Exactly solvable pieces for the mixed-spin (1/2, 3/2) Heisenberg model on the ruby lattice with centred squares, J = (2/3, 1, 1)

Spins 1/2 (A sites) and 3/2 (B sites) sit on the infinite ruby lattice with centred squares. Its 2D cell has nine sites (A1 to A6, B1 to B3), and A4(0,1) is A4 shifted by (0,1) cells. Each cell's 24 bonds form three symmetry classes:
class 1, J₁ = 2/3: A1–A3, A1–A5, A2–A4, A2–A6, A3–A5, A4–A6 (making triangles)
class 2, J₂ = 1: A1–A2, A1–A4(0,1), A2–A3(−1,0), A3–A6(0,1), A4–A5(−1,0), A5–A6 (making hexagons)
class 3, J₃ = 1: A1–B1, A1–B2, A2–B1, A2–B3(−1,0), A3–B2, A3–B3, A4–B2(0,−1), A4–B3(−1,0), A5–B1, A5–B3, A6–B1, A6–B2(0,−1) (spokes, making a connected net)
H = Σ J Sᵢ·Sⱼ counts each bond once, with ħ = 1. Bound the ground-state energy per site, e.

Decimal bounds are rounded outwards (lower ones down, upper ones up). Gaps and percentages come from the printed numbers.

Let cₖ be the mean of ⟨S·S⟩ over class k. The classes have 2/3, 2/3 and 4/3 bonds per site, so e = (4/9)c₁ + (2/3)c₂ + (4/3)c₃. An operator inequality on a small piece, averaged over its symmetry copies, constrains c₁, c₂ and c₃ in any state. Minimizing e under such constraints gives a lower bound. A piece's sites are numbered as listed, and a sum of spins shares its letter with its quantum number.

Single bonds allow −3/4 ≤ c₁, c₂ ≤ 1/4 for spins 1/2 and 1/2 and −5/4 ≤ c₃ ≤ 3/4 for spins 1/2 and 3/2, so e ≥ −5/2, with the optimum c = (−3/4, −3/4, −5/4).

Stars.
(a) On the three-arm star {A1, A3, B1, B2}, K = S₂+S₃+S₄ and T = S₁+K give S₁·K = (1/2)T(T+1) − (1/2)K(K+1) − 3/8, with minimum −9/4 at (K, T) = (7/2, 3) (next −7/4 at (5/2, 2), then −5/4 at (3/2, 1)). Its bonds 1–2 (class 1) and 1–3, 1–4 (class 3) give c₁ + 2c₃ ≥ −9/4, which the last optimum's −13/4 violates.
(b) On the four-arm star {A1, A2, A4(0,1), B1, B2}, K = S₂+S₃+S₄+S₅ and T = S₁+K give S₁·K = (1/2)T(T+1) − (1/2)K(K+1) − 3/8, with minimum −5/2 at (K, T) = (4, 7/2) (next −2 at (3, 5/2), then −3/2 at (2, 3/2)). Its bonds 1–2, 1–3 (class 2) and 1–4, 1–5 (class 3) give 2c₂ + 2c₃ ≥ −5/2, which the last optimum's −4 violates.
(c) The four-arm star {A1, A3, A5, B1, B2} has the levels of (b). Its bonds 1–2, 1–3 (class 1) and 1–4, 1–5 (class 3) give 2c₁ + 2c₃ ≥ −5/2, which the last optimum's −4 violates.
By (a), (b) and (c), e = (2/9)(c₁ + 2c₃) + (1/3)(2c₂ + 2c₃) + (1/9)(2c₁ + 2c₃) ≥ −1/2 − 5/6 − 5/18 = −29/18, now at c = (−1/4, −1/4, −1).

Simplices gain nothing, as c = (−1/4, −1/4, −1) still satisfies all 3 inequalities kept for these pieces, which aren't listed here.

Complete multipartite pieces.
(d) On the square pyramid {B1, A1, A6, A2, A5}, K = S₂+S₃, L = S₄+S₅ and T = S₁+K+L give S₁·K + S₁·L + K·L = (1/2)T(T+1) − (1/2)L(L+1) − (1/2)K(K+1) − 15/8, with minimum −7/2 at (K, L, T) = (1, 1, 1/2) (next −5/2 at (0, 1, 1/2)), up to swapping like groups of sites. Its bonds 2–5, 3–4 (class 1), 2–4, 3–5 (class 2) and 1–2, 1–3, 1–4, 1–5 (class 3) give 2c₁ + 2c₂ + 4c₃ ≥ −7/2, which the last optimum's −5 violates.
By c₁ ≤ 1/4 and (d), e = (2/9)(−c₁) + (1/3)(2c₁ + 2c₂ + 4c₃) ≥ −1/18 − 7/6 = −11/9, now at c = (1/4, −1/2, −3/4).

Pieces with weighted inner bonds.
(e) On the bow tie {A1, A2, B1, A4(0,1), B2}, K = S₂+S₃, L = S₄+S₅, M = K+L and T = S₁+M give 4S₁·M + S₄·S₅ + S₂·S₃ = 2T(T+1) − 2M(M+1) + (1/2)L(L+1) + (1/2)K(K+1) − 6, with minimum −17/2 at (K, L, M, T) = (1, 1, 2, 3/2), (1, 2, 3, 5/2) and (2, 2, 4, 7/2) (next −13/2), up to swapping like groups of sites. Its bonds 1–2, 1–4 (class 2) and 1–3, 1–5, 2–3, 4–5 (class 3), counted with their weights, give 8c₂ + 10c₃ ≥ −17/2, which the last optimum's −23/2 violates.
(f) The bow tie {A1, A3, B2, A5, B1} has the levels of (e). Its bonds 1–2, 1–4 (class 1) and 1–3, 1–5, 2–3, 4–5 (class 3), counted with their weights, give 8c₁ + 10c₃ ≥ −17/2, which the last optimum's −11/2 satisfies.
(g) On the 7-site piece {A1, B1, A2, A5, B2, A3, A4(0,1)}, K = S₃+S₄, L = S₂+K, M = S₆+S₇, N = S₅+M, P = L+N and T = S₁+P give 3S₁·P + S₅·M + S₂·K = (3/2)T(T+1) − (3/2)P(P+1) + (1/2)N(N+1) − (1/2)M(M+1) + (1/2)L(L+1) − (1/2)K(K+1) − 39/8, with minimum −8 at (K, L, M, N, P, T) = (1, 1/2, 1, 1/2, 1, 1/2), (1, 1/2, 1, 3/2, 2, 3/2) and (1, 3/2, 1, 3/2, 3, 5/2) (next −7), up to swapping like groups of sites. Its bonds 1–4, 1–6 (class 1), 1–3, 1–7 (class 2) and 1–2, 1–5, 2–3, 2–4, 5–6, 5–7 (class 3), counted with their weights, give 6c₁ + 6c₂ + 10c₃ ≥ −8, which the last optimum's −9 violates.
By (e), (f) and (g), e = (3/40)(8c₂ + 10c₃) + (17/360)(8c₁ + 10c₃) + (1/90)(6c₁ + 6c₂ + 10c₃) ≥ −51/80 − 289/720 − 4/45 = −203/180, now at c = (1/8, 1/8, −19/20).

Trial states give upper bounds.
Point the spins in a plane, with A1 at 0°, A2 at 0°, A3 at 60°, A4 at 60°, A5 at 0°, A6 at 0°, B1 at 180°, B2 at 210°, B3 at 210° in every cell. Then c₁ = (1/12)cos 0° + (1/6)cos 60°, c₂ = (1/12)cos 0° + (1/6)cos 60° and c₃ = (1/2)cos 150° + (1/4)cos 180°, so e ≤ −0.7254.
Put B1, B2 and B3 down and A1, A2, A3, A4, A5 and A6 up in every cell. Then 0 of 6, 0 of 6 and 12 of 12 bonds are antiparallel, so c = (1/4, 1/4, −3/4) and e ≤ −13/18 < −0.7222.
On each antiparallel bond, with i up and j down, now apply exp(−2iθ SˣᵢSʸⱼ), and write s = sin θ, u = cos θ. These gates commute, and a partner of spin S shortens a site's mean spin by u^(2S). Summing 2S over a site's partners gives m = 6 (A1, A2, A3, A4, A5, A6) and 4 (B1, B2, B3). With g = uᵐ⁻¹, a gated bond's ⟨S·S⟩ is multiplied by gᵢgⱼ + s(gᵢ + gⱼ), and any other's by u^(2S) for each partner that its ends don't share:
  c₁ = (1/4)u⁶
  c₂ = (1/4)u⁶
  c₃ = −(3/4)u⁸ − (3/4)su³ − (3/4)su⁵
At s = 0.25, c ≈ (0.2060, 0.2060, −0.9091) and e ≤ −0.9832.
Or isolate the triangle {A1, A2, B1} and the triangles {B3, A3, A5} and {B2(0,−1), A4, A6}, repeated in every cell. Rotation-averaged ground states make all other bonds vanish. On {A1, A2, B1}, T = S₁+S₂+S₃ gives S₁·S₂ + S₁·S₃ + S₂·S₃ = (1/2)T(T+1) − 21/8, with minimum −9/4 at T = 1/2. On {B3, A3, A5}, K = S₂+S₃ and T = S₁+K give S₁·K + (2/3)S₂·S₃ = (1/2)T(T+1) − (1/6)K(K+1) − 19/8, with minimum −7/3 at (K, T) = (1, 1/2). So e ≤ (−9/4 − 2 × 7/3)/9 = −83/108 < −0.7685.

Each row keeps the pieces above it, except in the last column. Gaps run from the exact fractions above to the −0.9832 of the gated state, relative to its magnitude.
pieces added | inequalities kept for these pieces (the strongest for each left side) | e ≥ | gap | e ≥ from these and single bonds
single bonds | 6 | −2.5000 | 154% | −2.5000
stars | 16 | −1.6112 | 64% | −1.6112
simplices | 3 | −1.6112 | 64% | −1.6112
complete multipartite pieces | 4 | −1.2223 | 24% | −1.2223
pieces with weighted inner bonds | 68 | −1.1278 | 15% | −1.1278
The last column also rests on:
  3c₁ ≥ −3/4, from equal weights on the triangle {A1, A3, A5}
  c₂ + 2c₃ ≥ −9/4, from equal weights on the triangle {A1, A2, B1}
  for simplices, e = (4/27)(3c₁) + (2/3)(c₂ + 2c₃) ≥ −1/9 − 3/2 = −29/18
Of the inequalities kept in all rows together, 82 aren't printed above, as no bound in the table needs them.

So −1.1278 ≤ e ≤ −0.9832. The gated state leaves slack 1.0570 in (e), 1.0570 in (f) and 1.3810 in (g). Multiplied by 3/40, 17/360 and 1/90, that is 55%, 35% and 11% of the gap of 0.1446 (101% in all, owing to rounding). With e ≤ −0.9832, single bonds and the lettered inequalities force c₁ ≥ −0.237; c₂ ≥ −0.450; −1.050 ≤ c₃ ≤ −0.490.

Varying J₃ alone also uses:
  2c₂ ≥ −1, from equal weights on the two-arm star {A1, A2, A4(0,1)}
  2c₃ ≥ −2, from equal weights on the two-arm star {A1, B1, B2}
  5c₂ + 4c₃ ≥ −15/4, from weights 5 (2–3) and 2 (1–2, 1–3) on the triangle {B1, A1, A2}
  4c₂ + 4c₃ ≥ −7/2, from weights 2 (2–3, 4–5) and 1 (1–2, 1–3, 1–4, 1–5) on the bow tie {B1, A1, A2, A5, A6}
  5c₁ + 4c₂ ≥ −11/4, from weights 2 (1–2, 1–3, 1–4, 1–5) and 1 (4–5) on the 5-site piece {A1, A2, A4(0,1), A3, A5}
  10c₁ + 10c₂ + 14c₃ ≥ −12, from weights 5 (1–2, 1–3, 1–4, 1–5, 1–6, 1–7) and 1 (2–3, 2–4, 5–6, 5–7) on the 7-site piece {A1, B1, A2, A5, B2, A3, A4(0,1)}
The bound is then a broken line:
J₃ | optimal c | e ≥
0 to 14/75 | (−3/20, −1/2, −5/16) | −2/5 − (5/12)J₃
14/75 to 3/5 | (−129/620, −53/124, −25/62) | −117/310 − (50/93)J₃
3/5 to 31/45 | (−3/20, −7/20, −1/2) | −3/10 − (2/3)J₃
31/45 to 13/18 | (−1/24, −1/4, −5/8) | −5/27 − (5/6)J₃
13/18 to 55/72 | (1/24, −1/8, −3/4) | −7/108 − J₃
55/72 to 25/24 | (1/8, 1/8, −19/20) | 5/36 − (19/15)J₃
25/24 to 2 | (3/16, 3/16, −1) | 5/24 − (4/3)J₃